Consistent marginals for the spin-½ Heisenberg diamond chain with bonds between its nodes

Each cell n ∈ ℤ has spins aₙ, bₙ and cₙ of length ½ (ħ = 1), and

H = Σₙ [aₙ·bₙ + aₙ·cₙ + bₙ·aₙ₊₁ + cₙ·aₙ₊₁ + bₙ·cₙ + aₙ·aₙ₊₁].

Bound the ground-state energy per cell, e, by requiring a cluster's density matrix to look translation invariant.

Gaps and percentages come from the printed, rounded numbers.

On the consecutive sites a₁, b₁, c₁, a₂, b₂, c₂, a₃, b₃ (written a₁…b₃), sharing each term equally among its copies gives

K = (1/3) (a₁·b₁ + a₂·b₂ + a₃·b₃) + (1/2) (a₁·c₁ + a₂·c₂ + b₁·a₂ + b₂·a₃ + c₁·a₂ + c₂·a₃ + b₁·c₁ + b₂·c₂ + a₁·a₂ + a₂·a₃),

whose translates add up to H. The lowest sectors of K begin at −1.5 for total spin 0 (14 multiplets), −1.343 for 1 (28) and −0.838 for 2 (20). So e ≥ −1.5 (bounds are verified and rounded outwards). Averaged over translations, the true state has the same reduced density matrix (marginal) on a₁…b₂ and a₂…b₃, and minimizing ⟨K⟩ under that condition raises the bound to −1.25. To see what matters, each row below requires one more operator to have the same mean on all its copies in the cluster. Each was picked for its gain and simplicity, from up to 13 tried at that step.

operator | copies' means in the previous optimal density matrix | e ≥ | part of the full gain so far
aₙ·bₙ | 0.25, 0.12, −0.64 | −1.25 | 100%

The multipliers of these conditions add terms that cancel between translates. Rounded, they give the certificate

K′ = 0.5 a₁·b₁ + 0.5 a₂·b₂ + 0.5 a₁·c₁ + 0.5 a₂·c₂ + 0.5 b₁·a₂ + 0.5 b₂·a₃ + 0.5 c₁·a₂ + 0.5 c₂·a₃ + 0.5 b₁·c₁ + 0.5 b₂·c₂ + 0.5 a₁·a₂ + 0.5 a₂·a₃.

The cluster also holds b₃, which this operator leaves free but the sectors count. The lowest sectors of K′ begin at −1.25 for total spin 0, −1.25 for 1 and −0.75 for 2. So e ≥ −1.25.

Matrix-product states of bond dimension χ give e ≤ −1.12499 (χ = 2), −1.177 (χ = 4), −1.191 (χ = 8), −1.192 (χ = 16) and −1.193 (χ = 32). The best product state found has −0.500, so the correlation energy is about 0.693. The table's three lower bounds impose no condition, equal means for the terms of H, and equal marginals. The gap from the third to −1.193 is given relative to the correlation energy.

best cluster tried of each length | states | no condition | terms of H | marginals | gap | time
a₁…a₂ | 16 | −1.5 | −1.5 | −1.5 | 44% | 0.04 s
a₁…b₂ | 32 | −1.684 | −1.5 | −1.5 | 44% | 0.06 s
a₁…c₂ | 64 | −1.5 | −1.5 | −1.5 | 44% | 0.07 s
a₁…a₃ | 128 | −1.25 | −1.25 | −1.25 | 8.2% | 0.1 s
a₁…b₃ | 256 | −1.5 | −1.25 | −1.25 | 8.2% | 0.1 s
a₁…c₃ | 512 | −1.332 | −1.25 | −1.25 | 8.2% | 0.2 s
a₁…a₄ | 1024 | −1.289 | −1.25001 | −1.25001 | 8.2% | 0.3 s
a₁…b₄ | 2048 | −1.390 | −1.25001 | −1.25001 | 8.2% | 1 s
a₁…c₄ | 4096 | −1.298 | −1.25001 | −1.25001 | 8.2% | 8 s

Hence −1.25 ≤ e ≤ −1.193. On a₁…c₄, operators outside H add nothing to the digits of −1.25001.

uncertified mean | optimum on 8 spins | on 12 | trial state
aₙ·bₙ | −0.00002 | 0.000 | 0.000
aₙ·cₙ | 0.00002 | 0.000 | 0.000
bₙ·aₙ₊₁ | 0.00002 | 0.000 | 0.000
cₙ·aₙ₊₁ | −0.00002 | 0.000 | 0.000
bₙ·cₙ | −0.750 | −0.750 | −0.750
aₙ·aₙ₊₁ | −0.500 | −0.500 | −0.443

The optimum has entropy 2.00 bits on a₁…b₃ but 2.21 on a₁…b₂, a drop that no translation-invariant state can have. On a₁…c₄ the drop is 1.0 bits.